Bounds on the magnetization curve of the spin-1/2 Heisenberg antiferromagnet on a bond-depleted triangular lattice, J = (1, 1/4, 1/2, 1/2)

Spins 1/2 sit on an infinite triangular lattice with 1/3 of its bonds removed. Its 2D cell has four sites (A, B1, B2, C), and B1(−1,0) is B1 shifted by (−1,0) cells. Each cell's eight bonds form four symmetry classes:
class 1, J₁ = 1: A–B1, A–B1(−1,0), A–B2, A–B2(−1,0) (making one-dimensional strands)
class 2, J₂ = 1/4: B1–B2 (making dimers)
class 3, J₃ = 1/2: A–C, A–C(0,1) (making chains)
class 4, J₄ = 1/2: B1–B2(0,1) (making dimers)
H = Σ J Sᵢ·Sⱼ − h Σ Sᶻᵢ counts each bond once, with ħ = 1. Bound the ground-state energy per site e at every h ≥ 0, and the field h* at which all spins become polarized.

Decimal bounds and ranges are rounded outwards (lower ends down, upper ends up), the cone's coefficient of sin²θ up and its highest h down. Gaps and the trial energy's size come from the rounded bounds.

Let c₁, c₂, c₃, c₄ be the mean of ⟨S·S⟩ over each class, and m that of ⟨Sᶻ⟩, which by site letter is m = (1/4)m(A) + (1/2)m(B) + (1/4)m(C). Then e = c₁ + (1/16)c₂ + (1/4)c₃ + (1/8)c₄ − hm. A piece with total spin T has Tᶻ ≤ T, so any rising line under its levels, plotted against T, is an operator inequality in Tᶻ. Averaged over the piece's symmetry copies, it holds for these means in any state. S₁, S₂, … are a piece's spins as listed, and a sum of spins shares its letter with its quantum number.

The bond A–B1 has levels −3/4, 1/4 at T = 0, 1, so c₁ ≥ max[−3/4, m(A) + m(B) − 3/4].
The bond B1–B2 likewise gives c₂ ≥ max[−3/4, 2m(B) − 3/4].
The bond A–C likewise gives c₃ ≥ max[−3/4, m(A) + m(C) − 3/4].
The bond B1–B2(0,1) likewise gives c₄ ≥ max[−3/4, 2m(B) − 3/4].
(a) On the four-arm star {A, B1, B2, B1(−1,0), B2(−1,0)}, K = S₂+S₃+S₄+S₅ and T = S₁+K give S₁·K = (1/2)T(T+1) − (1/2)K(K+1) − 3/8. Its lowest level for each T is −1, −3/2, 1 at T = 1/2, 3/2, 5/2, and Tᶻ averages to m(A) + 4m(B). So
  4c₁ ≥ max[−3/2, (5/2)m(A) + 10m(B) − 21/4].
(b) On the 5-site piece {A, C, C(0,1), B1, B2}, K = S₄+S₅, L = S₂+S₃+K and T = S₁+L give 2S₁·L + S₄·S₅ = T(T+1) − L(L+1) + (1/2)K(K+1) − 3/2. Its lowest level for each T is −11/4, −11/4, 9/4 at T = 1/2, 3/2, 5/2, and Tᶻ averages to m(A) + 2m(B) + 2m(C). So
  4c₁ + c₂ + 4c₃ ≥ max[−11/4, 5m(A) + 10m(B) + 10m(C) − 41/4].
(c) On the square {A, A(1,0), B1, B2} (opposite corners first), K = S₁+S₂, L = S₃+S₄ and T = K+L give K·L = (1/2)T(T+1) − (1/2)L(L+1) − (1/2)K(K+1). Its lowest level for each T is −2, −1, 1 at T = 0, 1, 2, and Tᶻ averages to 2m(A) + 2m(B). So
  4c₁ ≥ max[−2, 2m(A) + 2m(B) − 2, 4m(A) + 4m(B) − 3].

Minimizing e under these, with c₁ ≤ 1/4, c₂ ≤ 1/4, c₃ ≤ 1/4, c₄ ≤ 1/4, |m(A)| ≤ 1/2, |m(B)| ≤ 1/2 and |m(C)| ≤ 1/2, gives a broken line:
h | optimal c₁, c₂, c₃, c₄ | optimal m(A), m(B), m(C) | e ≥
0 to 2/3 | −3/8, −3/4, −1/8, −3/4 | 1/4, 0, 3/8 | −35/64 − (5/32)h
2/3 to 2 | −3/8, −1/4, −1/4, −1/4 | 0, 1/4, 1/2 | −31/64 − (1/4)h
2 to 5/2 | −3/8, 1/4, −3/8, 1/12 | −1/6, 5/12, 5/12 | −85/192 − (13/48)h
5/2 to 39/14 | −3/8, 1/4, −1/6, 1/12 | −1/6, 5/12, 1/2 | −25/64 − (7/24)h
39/14 to 47/12 | −1/4, 1/4, 0, 1/20 | 1/10, 2/5, 1/2 | −73/320 − (7/20)h
above 47/12 | 1/4, 1/4, 1/4, 1/4 | 1/2, 1/2, 1/2 | 23/64 − (1/2)h
As e is concave in h, and its slope is at least −1/2, only the corners need proof, each by a positive combination of the inequalities. For example:
  h = 0: e = (1/8)c₄ + (3/4)c₁ + (1/16)(4c₁ + c₂ + 4c₃) ≥ −3/32 − 9/32 − 11/64 = −35/64
  h = 5/2: e = (1/8)(c₄ − 2m(B)) + (2/15)c₁ + (1/240)(8c₁ − 5m(A) − 20m(B)) + (1/16)(4c₁ + c₂ + 4c₃ − 5m(A) − 10m(B) − 10m(C)) + (7/24)(2c₁ − m(A) − m(B)) ≥ −3/32 − 1/20 − 7/160 − 41/64 − 7/24 = −215/192
  h = 47/12: e = (17/48)(−m(C)) + (19/36)(c₁ − m(A) − m(B)) + (1/8)(c₄ − 2m(B)) + (1/36)(8c₁ − 5m(A) − 20m(B)) + (1/16)(4c₁ + c₂ + 4c₃ − 5m(A) − 10m(B) − 10m(C)) ≥ −17/96 − 19/48 − 3/32 − 7/24 − 41/64 = −307/192

Trial states give upper bounds. In the cone state the spins have azimuth 0° at A, 165° at B1, 195° at B2, 135° at C, advancing by 0° and 105° per cell along the axes, and one polar angle θ. So e ≤ −0.2877 sin²θ + (23/64) cos²θ − (1/2)h cos θ, which is least at cos θ ≈ 0.3864 h, up to 1.
State 1 has A down and the rest up: c₁ = −1/4, c₂ = 1/4, c₃ = −1/4, c₄ = 1/4 and m = 1/4, so e ≤ −17/64 − (1/4)h.
State 2 has all spins up: c₁ = 1/4, c₂ = 1/4, c₃ = 1/4, c₄ = 1/4 and m = 1/2, so e ≤ 23/64 − (1/2)h.

The pieces are added one at a time below. Gaps are relative to 0.287, the size of the trial energy at h = 0. The last column is what the inequalities allow once e is at most the trial energy, before that is rounded.
h | e ≥ from bonds | with (a) | with (b) | with (c) | e ≤ | gap | m over its saturated value
0 | −1.079 | −0.704 | −0.547 | −0.547 | −0.287 (cone) | 91% | ≤ 0.66
1 | −1.141 | −0.766 | −0.743 | −0.735 | −0.515 (state 1) | 77% | ≤ 0.75
2 | −1.391 | −1.063 | −1.016 | −0.985 | −0.765 (state 1) | 77% | 0.21 to 0.87
3 | −1.641 | −1.375 | −1.313 | −1.279 | −1.140 (state 2) | 48% | 0.41 to 1.00

Above h = 47/12 the lower bound equals the polarized state's energy, so h* ≤ 47/12. The cone is lower than that state up to h = 2.588. Small tilts εu, with u = 2, −1, −1, 0 on A, B1, B2, C and reversed with each step along the second axis, do better. As Σ(uᵢ − uⱼ)² is 36, 0, 8 and 4 by class, they change a cell's energy by ε²/2 times hΣSᵢuᵢ² − ΣJSᵢSⱼ(uᵢ − uⱼ)² = 3h − 21/2, which is negative for h < 7/2. So 3.500 ≤ h* ≤ 3.917.